¹⁹⁹Pb in the i13/2–p3/2–f5/2–p1/2 shell model with a Gaussian force

¹⁹⁹Pb is modelled as 17 neutrons outside an inert ¹⁸²Pb core, in the finite basis of the orbits 0i13/2, 2p3/2, 1f5/2 and 2p1/2 at ε = 0, 0.7, 1 and 1.6 MeV. They interact only through the force v exp(−r₁₂²/(0.8 b)²), for oscillator orbitals of length b, with v = −40 MeV in spin singlets and 0 MeV in triplets. Bound the ground-state energy E, the lowest of 157,353 levels.

Bounds are rounded outwards (lower ones down, upper ones up). Gaps come from the printed numbers, and each set of other percentages is rounded to sum to 100%, counting any unlisted rest.

Some diagonal elements of the interaction V, in MeV:
i13/2–i13/2, J = 0, 2, 4, 6, 8, 10, 12: −1.28, −0.61, −0.31, −0.20, −0.14, −0.11, −0.09
i13/2–p3/2, J = 5…8: −0.39, −0.02, −0.14, 0
i13/2–f5/2, J = 4…9: −0.01, −0.06, −0.03, −0.14, −0.04, −0.48
p3/2–p3/2, J = 0, 2: −1.07, −0.33
p3/2–f5/2, J = 1…4: 0, −0.12, −0.06, −0.46
f5/2–f5/2, J = 0, 2, 4: −0.85, −0.30, −0.13
Between J = 0 pairs in i13/2, p3/2, f5/2, p1/2, V ≈ [−1.28, −0.29, −0.48, −0.21; −0.29, −1.07, −0.43, −0.76; −0.48, −0.43, −0.85, −0.30; −0.21, −0.76, −0.30, −0.54].

Average over all determinants of (i13/2)¹⁴ (p3/2)³. Pair counts times means of the unrounded V are 91·(−0.1803) for i13/2–i13/2, 42·(−0.1184) for i13/2–p3/2 and 3·(−0.4516) for p3/2–p3/2. With Σε = 2.1, this centroid gives E ≤ −20.63.

H is the sum over 136 pairs of V + (ε₁ + ε₂)/16, whose lowest eigenvalues are at least −2.123 (J = 0⁺), −1.136 (J = 2⁺), −1.016 (J = 0⁺), −0.572 (J = 2⁺) and −0.478 (J = 4⁺). So E ≥ 136·(−2.123) ≥ −288.73. By Sasaki's bound one pair state holds at most (17 − 1)/2 = 8 pairs, so filling the multiplets gives E ≥ 8·(−2.123) + 40·(−1.136) + 8·(−1.016) + 40·(−0.572) + 40·(−0.478) ≥ −112.56.

Minimizing ⟨H⟩ over two-body density matrices that obey necessary conditions gives a lower bound. Coupled to good angular momentum, the matrix has 67 entries. D, Q and G require ⟨O†O⟩ ≥ 0 for O = aa, a†a† and a†a, and T1 and T2 require ⟨O†O + OO†⟩ ≥ 0 for a†a†a† and a†a†a, in blocks labelled by the rank and parity of O. Where a row's optimum clearly violates a block not yet imposed, one is named.
conditions | blocks, largest size | E ≥ | gap | violated eigenvalue | time
D | 15, 6 | −288.63 | 16045% | G(1⁺): −21 | 20 ms
DQ | 30, 6 | −87.91 | 3953% | G(1⁺): −3.5 | 30 ms
DG | 35, 9 | −23.94 | 99% | Q(0⁺): −0.27 | 50 ms
DQG | 50, 9 | −23.73 | 87% | T2(5/2⁻): −0.29 | 60 ms
+T1 | 80, 16 | −23.66 | 83% | T2(3/2⁻): −0.18 | 0.1 s
+T2 | 115, 50 | −23.23 | 57% | – | 0.9 s
From above, Hartree–Fock (0.2 s) gives −20.99 and diagonalization in the better parity sector (78,746 states, 6 s) gives −22.29. So −23.23 ≤ E ≤ −22.29 MeV, with the lower bound from the +T2 row, whose own certificate isn't printed. Gaps to that upper bound are shares of 1.66 MeV, the trial state's gain below the centroid.

In the trial state, the DQG certificate's squares make up its gap of 1.44 MeV (G 80%, Q 20%). Of its 20 G blocks, these matter most. Listed, from unrounded values, are the lowest eigenvalue at the DQ optimum, the MeV lost if the block is dropped, its squares' value in the trial state, and the main transitions in its leading square.
block | eigenvalue | loss | value | transitions
(1⁺) | −3.50 | 6.6 | 0.39 | 44% i13/2→i13/2, 20% p3/2→p3/2, 10% f5/2→p3/2
(3⁺) | −3.50 | 0.67 | 0.20 | 77% i13/2→i13/2, 12% p3/2→p3/2, 4% p1/2→f5/2
(4⁻) | −2.26 | 0.26 | 0.14 | 89% f5/2→i13/2, 11% i13/2→f5/2
(2⁺) | −3.50 | 0.14 | 0.23 | 40% p1/2→p3/2, 24% f5/2→p3/2, 16% p3/2→f5/2
(5⁻) | −2.39 | 0.068 | 0.10 | 46% p3/2→i13/2, 26% f5/2→i13/2, 19% i13/2→p3/2
(5⁺) | −3.11 | 0.041 | 0.02 | 94% i13/2→i13/2, 6% f5/2→f5/2
(6⁻) | −2.39 | 0.015 | 0.04 | 46% p1/2→i13/2, 22% f5/2→i13/2, 18% p3/2→i13/2
(7⁻) | −2.39 | 0.0089 | 0.03 | 45% p1/2→i13/2, 32% f5/2→i13/2, 11% p3/2→i13/2

The orbits' occupations (uncertified), and the number of pairs in the fullest J = 0 state, with I the total spin:
optimum | i13/2 | p3/2 | f5/2 | p1/2 | pairs | ⟨I²⟩
DQ | 10.67 | 2.00 | 3.33 | 1.00 | 36.23 | −1358.5
DQG | 10.61 | 2.29 | 3.25 | 0.85 | 2.98 | 0.01
+T1 | 10.71 | 2.41 | 3.11 | 0.77 | 3.06 | 0.1
+T2 | 11.80 | 2.28 | 2.42 | 0.51 | 2.91 | 0.5
Hartree–Fock | 14.00 | 1.64 | 1.12 | 0.24 | 1.00 | 11.7
diagonalization | 12.17 | 2.13 | 2.30 | 0.39 | 2.41 | 8.8
The +T2 optimum is still no state, as an odd number of nucleons has ⟨I²⟩ ≥ 3/4.

With ⟨H⟩ ≤ −22.29 added, the last rung proves that the lowest state has, on average, 8.77 to 14.00 nucleons in i13/2, 0.26 to 3.91 in p3/2, 0.25 to 4.60 in f5/2 and 0.00 to 1.75 in p1/2.